Weighted cluster bounds for the t–J model on a chain with four-rings and four sites per cell at n = 1/2

Spin-½ electrons move on an infinite one-dimensional lattice with sites A, B, C and D in each cell, and the operators c are projected so that no site is doubly occupied. Each cell's bonds, with the far end's cell offset in brackets, are of two types:
  α: A–C, B–C, A–C(1), B–C(1)
  β: A–D, B–D
Coordination numbers are 3 for A and B, 4 for C, and 2 for D.

  H = Σ_bonds [−t T_ij + J(S_i·S_j − (1/4) n_i n_j)],

with T_ij = Σ_σ (c†_iσ c_jσ + h.c.), n_i = n_i↑ + n_i↓ and S_i the spin at i. Here t = 1 and J = 2. There are n = 1/2 electrons per site, or 2 per cell, and e is the ground-state energy per site. How well do clusters of 2 to 10 sites bound e from below?

Bounds are rounded outwards (lower ones down, upper ones up), and levels are rounded down unless marked “about”. Unless stated otherwise, gaps and percentages come from the printed numbers.

Single bonds. Sharing each site's terms equally among its bonds writes H − μ Σ n_i, with μ = −3.4, as a sum of two-site operators h.
  α, 4 per cell (1 = A, 2 = C): h = −T_12 + 2 S_1·S_2 − 0.5 n_1 n_2 + (17/15) n_1 + 0.85 n_2. With N = 0 to 2 electrons the lowest levels are 0, −0.0184 and −1/60.
  β, 2 per cell (1 = A, 2 = D): h = −T_12 + 2 S_1·S_2 − 0.5 n_1 n_2 + (17/15) n_1 + 1.7 n_2. The levels are 0, 0.3773 and 5/6.
A cell has ⟨Σ n_i⟩ = 2, so e ≥ [4 × (−0.0184) + 2 × (0) − 3.4 × 2]/4 = −1.7184.

Upper bounds come from trial states. Uncorrelated sites, filled at random, have energy −0.1875. A Fermi sea with one fixed spin direction on each site in a quadrupled cell (hardly any net spin, densities that differ by up to 0.69 on equivalent sites) gives e ≤ −0.8206. Matrix-product states of bond dimension 16 and 40 give e ≤ −1.1974 and −1.1984. A gap is the distance from a lower bound to −1.1984, relative to the energy −0.1875 + 1.1984 = 1.0109 gained over the uncorrelated sites.

Anderson's clusters. Averaging a ground state over the lattice's symmetries keeps its energy and gives equivalent terms equal means. The equivalent sites are A ~ B. So if a cluster operator h has the same total coefficient, for each type of term, as one cell of H − μ Σ n_i, then 4e − 2μ = ⟨h⟩, which is at least the lowest level λ of h over all sectors of particle number and Sᶻ. Each bound has its own best μ, and a cluster's means refer to a mixture of the lowest states of h with the right density. The table gives the lower bound on e when each total is shared equally, and when the shares are optimized. Sites are named by position, so B1 is site B of cell 1.
row | sites | shape | bonds | largest sector | equal weights | optimized | gap | seconds
(a) | A0 C0 D0 | path | 1α 1β | 6 | −1.5581 | −1.5581 | 36% | <0.1
(b) | A0 B0 C0 D0 | 4-ring | 2α 2β | 12 | −1.5580 | −1.5580 | 36% | <0.1
(c) | A0 C0 D0 C1 | star | 2α 1β | 12 | −1.5398 | −1.5398 | 34% | <0.1
(d) | A0 B0 C0 D0 C1 | three 4-rings | 4α 2β | 30 | −1.3460 | −1.3460 | 15% | <0.1
(e) | A0 B0 C0 D0 A1 C1 | three 4-rings, one dangling site | 5α 2β | 90 | −1.3297 | −1.2806 | 8.1% | 0.2
(f) | A0 B0 D0 A1 B1 C1 D1 | two 4-rings | 4α 4β | 210 | −1.2752 | −1.2752 | 7.6% | 0.1
(g) | A0 B0 C0 D0 A1 B1 C1 | three 4-rings, two dangling sites | 6α 2β | 210 | −1.3208 | −1.2498 | 5.1% | 0.3
(h) | A0 B0 C0 D0 A1 B1 C1 D1 | four 4-rings | 6α 4β | 560 | −1.3049 | −1.2475 | 4.9% | 0.7
(i) | A0 B0 C0 D0 A1 B1 C1 D1 C2 | six 4-rings | 8α 4β | 1680 | −1.2866 | −1.2343 | 3.6% | 1
(j) | A0 B0 C0 D0 A1 B1 C1 D1 A2 C2 | six 4-rings, one dangling site | 9α 4β | 4200 | −1.2894 | −1.2272 | 2.8% | 5
With equal weights (h), (i) and (j) each lose to some smaller cluster. Optimized, (g) with 7 sites beats every equal-weight row. At equal size, optimized (c) beats (b) despite having fewer bonds.

Number the sites as listed, from 1. Row (e) has bonds α 13 16 23 26 56, β 14 24. Its optimized weights, at μ = −1.47, round to
  h = −1.35(T_13 + T_23)/2 − 1.48(T_16 + T_26)/2 − 1.17 T_56 − 2(T_14 + T_24)/2 + 2.18(S_1·S_3 + S_2·S_3)/2 + 4.39(S_1·S_6 + S_2·S_6)/2 + 1.43 S_5·S_6 + 4(S_1·S_4 + S_2·S_4)/2 − 1.11(n_1 n_3 + n_2 n_3)/2 + 0.32(n_1 n_6 + n_2 n_6)/2 − 1.21 n_5 n_6 − (n_1 n_4 + n_2 n_4)/2 + 2.07(n_1 + n_2)/2 + 0.87 n_5 + 0.4 n_3 + 1.07 n_6 + 1.47 n_4.
With 0, 1, 2, … electrons the lowest levels are about 0.00, −1.10, −2.179, −2.182, −2.04, −2.12, −2.189. The proved minimum gives e ≥ [−2.1895 − 1.47 × 2]/4 ≥ −1.2824. A separate certificate, not shown, has less rounded coefficients, and its own minimum over all particle numbers gives −1.2806.

Row (i) has bonds α 13 17 23 27 57 59 67 69, β 14 24 58 68. In its certificate, at μ = −1.38, h is the sum over rows of the coefficient times the average of the operators.
operators | equal share | mean at equal shares (uncertified) | optimized coefficient, rounded
T_ij on α bonds, total −4:
  T_13, T_23, T_59, T_69 | 1/2 | 0.56 | −0.55
  T_17, T_27, T_57, T_67 | 1/2 | 0.42 | −3.45
S_i·S_j on α bonds, total 8:
  S_1·S_3, S_2·S_3, S_5·S_9, S_6·S_9 | 1/2 | −0.14 | 1.81
  S_1·S_7, S_2·S_7, S_5·S_7, S_6·S_7 | 1/2 | −0.10 | 6.19
n_i n_j on α bonds, total −2:
  n_1 n_3, n_2 n_3, n_5 n_9, n_6 n_9 | 1/2 | 0.24 | −0.21
  n_1 n_7, n_2 n_7, n_5 n_7, n_6 n_7 | 1/2 | 0.30 | −1.79
n_i on C, total 1.38:
  n_3, n_9 | 2/3 | 0.52 | −0.06
  n_7 | 1/3 | 0.59 | 1.44
The terms that leave no choice add −2(T_14 + T_24 + T_58 + T_68)/4 + 4(S_1·S_4 + S_2·S_4 + S_5·S_8 + S_6·S_8)/4 − (n_1 n_4 + n_2 n_4 + n_5 n_8 + n_6 n_8)/4 + 2.76(n_1 + n_2 + n_5 + n_6)/4 + 1.38(n_4 + n_8)/2.
The levels are about 0.00, −0.92, −1.74, −1.95, −2.178, −2.176, −2.10, −2.11, −2.08, −2.172. The proved minimum gives e ≥ [−2.1778 − 1.38 × 2]/4 ≥ −1.2345. A separate certificate with less rounded coefficients gives −1.2343. Equal weights let ⟨T_13⟩ exceed ⟨T_17⟩ by 0.14, and the optimum brings both to about 0.46.

Reweighting (i) gains 0.0523, or 59% of its gap at equal weights. By the unrounded bounds of separate runs, reweighting only T_ij gives 41% of that gain, only S_i·S_j gives 12%, only n_i n_j gives 6% and only n_i gives 2%. Reweighting all but T_ij gives 81%, all but S_i·S_j gives 66%, all but n_i n_j gives 99% and all but n_i gives 92%.

The gap 0.0359 of (i) splits among the terms of H by the difference of their uncertified means:
term | coefficient per site | mean in the bound | in the best trial state | part of the gap
T_ij on α bonds | −1 | 0.4572 | 0.4706 | −0.013
T_ij on β bonds | −0.5 | 0.5073 | 0.6186 | −0.056
S_i·S_j on α bonds | 2 | −0.1139 | −0.0756 | 0.077
n_i n_j on α bonds | −0.5 | 0.2814 | 0.2351 | 0.023
S_i·S_j on β bonds | 1 | −0.1067 | −0.1094 | −0.003
n_i n_j on β bonds | −0.25 | 0.1926 | 0.1614 | 0.008

Result: −1.2272 ≤ e ≤ −1.1984, a gap of 2.8%. The lower bound comes from row (j), by a separate certificate that is not shown. The best mean-field energy found, −0.8206, is too high by 0.3778 to 0.4066.